Deep tunnelling of CD₃ in (E)-1-chloropropene

The CD₃ group of (E)-1-chloropropene (SMILES C/C=C/Cl) turns about its C–C bond. In cm⁻¹, on 2π-periodic functions,

H = −4.3 d²/dφ² + V, V = 724(1 − cos 3φ)/2 − 4(1 − cos 6φ)/2.

V was fitted to MP2/def2-TZVP energies along a relaxed scan, and F = 4.3 comes from the reduced moment of inertia; the rounded numbers define H.

The ground state, of energy E₀, has period 2π/3. The lowest level whose state gains a phase exp(2πi/3) over that angle lies higher by δ. Bound δ without subtracting two energies. All claims are about this model, not about experiment.

Bounds on E₀, δ and the integrals M and R are rounded outwards (lower ones down, upper ones up), but the tabulated q± and ψ± to the nearest. Ratios, percentages and bounds on δ come from the printed numbers.

Put θ = 3φ, let ψ be the ground state, and write M = ∫ψ² dθ and R = ∫ψ⁻² dθ over one period. Write the other state as fψ, with f(θ + 2π) = exp(2πi/3)f(θ). Then δ = min 38.7∫ψ²|f′|²/∫ψ²|f|². Over any period f changes by √3|f|, so by Cauchy–Schwarz 3|f|² ≤ R∫ψ²|f′|², and δ ≥ 116.1/(MR). Since 4·4 < 724, V rises all the way from θ = 0 to π, and ψ falls. Now try f = 1 + (exp(2πi/3) − 1)t, with t(θ) = R⁻¹∫₀^θ ψ⁻². It has |f|² = 1 − 3t(1 − t), and ψ²t ≤ θ/R up to π, so ∫ψ²|f|² ≥ M − 3π²/R and δ ≤ 116.1/(MR − 3π²).

A rough E₀ is enough. With c = cos θ, exp(2c) has local energy 203.2 − 284.6c + 158.8c² ≥ 75.6, which is Barta's lower bound. The state cos^8(θ/2) has ⟨c⟩ = 8/9 and energy 38.7·8²/60 + 724/18 − 4·17/(9·10) ≈ 41.28 + 40.22 − 0.76. So 75.6 ≤ E₀ ≤ 80.8.

Start at the barrier top with ψ = 1, ψ′ = 0, and follow ψ″ = qψ, q = (V − E₀)/38.7, into the well. By Sturm's comparison a larger q makes ψ larger. On 6 steps of 30°, use q₊ = (max V − 75.6)/38.7 or q₋ = (min V − 80.8)/38.7, with values of ψ± at each step's end:

θ | V | q₋ | q₊ | ψ₋ | ψ₊
180° to 150° | 724.0 to 674.5 | 15.34 | 16.75 | 3.95 | 4.32
150° to 120° | 674.5 to 540.0 | 11.87 | 15.48 | 25.2 | 34.1
120° to 90° | 540.0 to 358.0 | 7.163 | 12.00 | 116 | 223
90° to 60° | 358.0 to 178.0 | 2.512 | 7.297 | 343 | 1040
60° to 30° | 178.0 to 47.5 | −0.8605 | 2.646 | 606 | 3120
30° to 0° | 47.5 to 0.0 | −2.088 | −0.7261 | held | 5640

The first entries are cosh(3.917π/6) and cosh(4.093π/6). ψ₋ is held constant from the step on which it would turn down, since the true ψ keeps rising. Integrating exactly, M ≤ 2∫ψ₊² ≤ 2.62×10⁷ and R ≤ 2∫ψ₋⁻² ≤ 0.512, which already proves δ ≥ 8.65×10⁻⁶ cm⁻¹. The table refines the steps, and its starred rows use 80.421 ≤ E₀ ≤ 80.422, from 11 plane waves and a Schur complement.

steps | M | R | δ | upper/lower | time
6 | [695000, 2.62×10⁷] | [0.488, 0.512] | [8.65×10⁻⁶, 0.000343] | 40 | <1 ms
20 | [2730000, 8770000] | [0.4898, 0.4950] | [2.67×10⁻⁵, 8.69×10⁻⁵] | 3.3 | 1 ms
100 | [4170000, 5870000] | [0.4905, 0.4931] | [4.01×10⁻⁵, 5.68×10⁻⁵] | 1.42 | 6 ms
500 | [4530000, 5410000] | [0.4907, 0.4929] | [4.35×10⁻⁵, 5.23×10⁻⁵] | 1.20 | 30 ms
2500 | [4610000, 5320000] | [0.4907, 0.4928] | [4.42×10⁻⁵, 5.14×10⁻⁵] | 1.16 | 200 ms
2500* | [4660000, 4700000] | [0.492616, 0.492640] | [5.014×10⁻⁵, 5.058×10⁻⁵] | 1.0088 | 200 ms
20000* | [4677100, 4682100] | [0.4926259, 0.4926292] | [5.0335×10⁻⁵, 5.0390×10⁻⁵] | 1.0011 | 1.5 s

At 2500 steps the rough E₀ accounts for 94% of ln(upper/lower). In the end E₀ is known to 0.001 cm⁻¹ and δ to 5.5×10⁻⁸, or 0.11% of itself; subtraction would need both levels to 10 digits (uncertified, it gives 5.0362×10⁻⁵). Half a tunnelling period of the CD₃ group in (E)-1-chloropropene is about 3.3×10⁻⁷ s. Mathieu's deep-well formula 232.2·√(2/π)·s^(3/4)·exp(−4√s), with s = 724/38.7 ≈ 18.7080 and the term −4(1 − cos 6φ)/2 ignored, gives 5.11×10⁻⁵, or 1.02 times the lower bound.

Gaps and ratios use the printed bounds unless stated. Intermediate decimals and uncertified values are each rounded from full precision. The final bounds are the row with 20000 steps, and the worked staircase is the first row.